Building the Kantorovich potential of four electrons on 10 sites of a simple cubic lattice

A finite lattice model has four electrons, at most one per site. The sites are A (2,1,0), B (1,2,0), C (2,2,0), D (3,2,0), E (0,0,1), F (1,0,1), G (1,1,1), H (2,1,1), J (1,2,1), K (2,2,1). The Coulomb pair energy 100/r is rounded to w = 100, 71, 58, 50, 45, 41, 35, 33, 27 at squared distances r² = 1, 2, 3, 4, 5, 6, 8, 9, 14. The mean occupations are ρ = A 0.2, B 0.5, C 0.1, D 0.5, E 0.3, F 0.5, G 0.5, H 0.6, J 0.5, K 0.3. A plan is a mixture of configurations (lists of occupied sites) with these means, and V is the least mean repulsion of any plan. No quantum state with these occupations has less.

The pair energies are
   B   C   D  E   F   G   H   J   K
A 71 100  71 41  58  71 100  58  71
B    100  50 41  45  71  58 100  71
C        100 33  41  58  71  71 100
D            27  33  41  58  45  71
E               100  71  45  45  35
F                   100  71  50  45
G                       100 100  71
H                            71 100
J                               100

Given any potential u on the sites, call a configuration's repulsion minus its sum of u its net energy. If c is the lowest of the 210 net energies, averaging gives V ≥ c + Σ u_i ρ_i. Start from the Hartree potential Σ_{j≠i} w_ij ρ_j, rounded: u = A 268, B 226, C 288, D 173, E 191, F 216, G 279, H 250, J 252, K 274. The lowest is CEGK, with c = 368 − 288 − 191 − 279 − 274 = −664, so V ≥ −664 + 944.9 = 280.9.

If every lowest configuration has at most k electrons in a set S, but ρ(S) > k, raising u on S by δ gains δ(ρ(S) − k), until a fuller configuration ties. Each step scans many sets for an S with a large gain. It lists the configurations that are lowest, then one that ties with them soonest and its present net energy.
1. S = BDGHJK has ρ = 2.9 but gets 2 from CEGK. ABGK has 3 there, at 426 − 268 − 226 − 279 − 274 = −621, so δ = 43. Now u = (268, 269, 288, 216, 191, 216, 322, 293, 295, 317), c = −750, V ≥ 319.6.
2. S = ABDFHJ has ρ = 2.8 but gets at most 2 from ABGK, CEGK. BDGH has 3 there, at 378 − 269 − 216 − 322 − 293 = −722, so δ = 28. Now u = (296, 297, 288, 244, 191, 244, 322, 321, 323, 317), c = −806, V ≥ 342.
3. S = EFG has ρ = 1.3 but gets 1 from ABGK, BDGH. BFGK has 2 there, at 403 − 297 − 244 − 322 − 317 = −777, so δ = 29. Now u = (296, 297, 288, 244, 220, 273, 351, 321, 323, 317), c = −835, V ≥ 350.7.
4. S = E has ρ = 0.3 but gets none from ABGK, BDGH, BFGK. BEGK has 1 there, at 360 − 297 − 220 − 351 − 317 = −825, so δ = 10. Now u = (296, 297, 288, 244, 230, 273, 351, 321, 323, 317), c = −835, V ≥ 353.7.
5. S = ABEFGHJ has ρ = 3.1 but gets 3 from ABGK, BDGH, BEGK, BFGK. BFHJ has 4 there, at 395 − 297 − 273 − 321 − 323 = −819, so δ = 16. Now u = (312, 313, 288, 244, 246, 289, 367, 337, 339, 317), c = −883, V ≥ 355.3.
6. S = ABCDEF has ρ = 2.1 but gets 2 from ABGK, BDGH, BEGK, BFGK, BFHJ. BDFG has 3 there, at 340 − 313 − 244 − 289 − 367 = −873, so δ = 10. Now u = (322, 323, 298, 254, 256, 299, 367, 337, 339, 317), c = −903, V ≥ 356.3.
7. S = CDEJ has ρ = 1.4 but gets at most 1 from ABGK, BDFG, BDGH, BEGK, BFGK, BFHJ. DFHJ has 2 there, at 328 − 254 − 299 − 337 − 339 = −901, so δ = 2. Now u = (322, 323, 300, 256, 258, 299, 367, 337, 341, 317), c = −905, V ≥ 357.1.
8. S = C has ρ = 0.1 but gets none from BDFG, BDGH, BEGK, BFHJ, DFHJ. CFHJ has 1 there, at 375 − 300 − 299 − 337 − 341 = −902, so δ = 3. Now u = (322, 323, 303, 256, 258, 299, 367, 337, 341, 317), c = −905, V ≥ 357.4.
9. S = A has ρ = 0.2 but gets none from BDFG, BDGH, BEGK, BFHJ, CFHJ, DFHJ. ABEG has 1 there, at 366 − 322 − 323 − 258 − 367 = −904, so δ = 1. Now u = (323, 323, 303, 256, 258, 299, 367, 337, 341, 317), c = −905, V ≥ 357.6.
10. S = ABCDJK has ρ = 2.1 but gets 2 from ABEG, AEGK, BDFG, BDGH, BEGK, BFHJ, CFHJ, DFHJ. ABFJ has 3 there, at 382 − 323 − 323 − 299 − 341 = −904, so δ = 1. Now u = (324, 324, 304, 257, 258, 299, 367, 337, 342, 318), c = −907, V ≥ 357.7.

The lowest configurations can now be mixed into ρ, and such a plan attains the bound:
probability | configuration | repulsion | sum of u
0.2 | BDGH | 50 + 71 + 58 + 41 + 58 + 100 = 378 | 1285
0.2 | BEGK | 41 + 71 + 71 + 71 + 35 + 71 = 360 | 1267
0.2 | DFHJ | 33 + 58 + 45 + 71 + 50 + 71 = 328 | 1235
0.1 | ADFJ | 71 + 58 + 58 + 33 + 45 + 50 = 315 | 1222
0.1 | AEGK | 41 + 71 + 71 + 71 + 35 + 71 = 360 | 1267
0.1 | BFHJ | 45 + 58 + 100 + 71 + 50 + 71 = 395 | 1302
0.1 | CFHJ | 41 + 71 + 71 + 71 + 50 + 71 = 375 | 1282
Hence V = 0.2·378 + 0.2·360 + 0.2·328 + 0.1·315 + 0.1·360 + 0.1·395 + 0.1·375 = 357.7, which is 114.37 below the mean field, Σ_{i<j} w_ij ρ_i ρ_j = 472.07. Relative to that 114.37, the gap was 67% initially, 14% after step 2, 2.1% after step 5, 0.26% after step 8 and 0.087% after step 9.

Since c doesn't depend on ρ, the same u is a tangent bound for every other density:
charge moved | tangent bound | exact | an optimal plan
0.1 from D to K | 357.7 + 0.1·61 = 363.8 | 363.8 | 0.3 DFHJ + 0.2 BEGK + 0.1 ABGK + 0.1 AEGK + 0.1 BDGH + 0.1 BFHJ + 0.1 CFHJ
0.2 from J to A | 357.7 − 0.2·18 = 354.1 | 354.9 | 0.2 AEGK + 0.2 BDGH + 0.2 DFHJ + 0.1 ABEG + 0.1 ABFK + 0.1 BDFH + 0.1 CFHJ
0.4 from B to H | 357.7 + 0.4·13 = 362.9 | 383.3 | 0.4 DFHJ + 0.2 EGHK + 0.1 AFHJ + 0.1 AGHK + 0.1 BDGH + 0.1 CEGH
0.4 from H to J | 357.7 + 0.4·5 = 359.7 | 368.9 | 0.2 AFJK + 0.2 BDGJ + 0.2 DEGJ + 0.1 BDFJ + 0.1 BEGK + 0.1 BFHJ + 0.1 CFHJ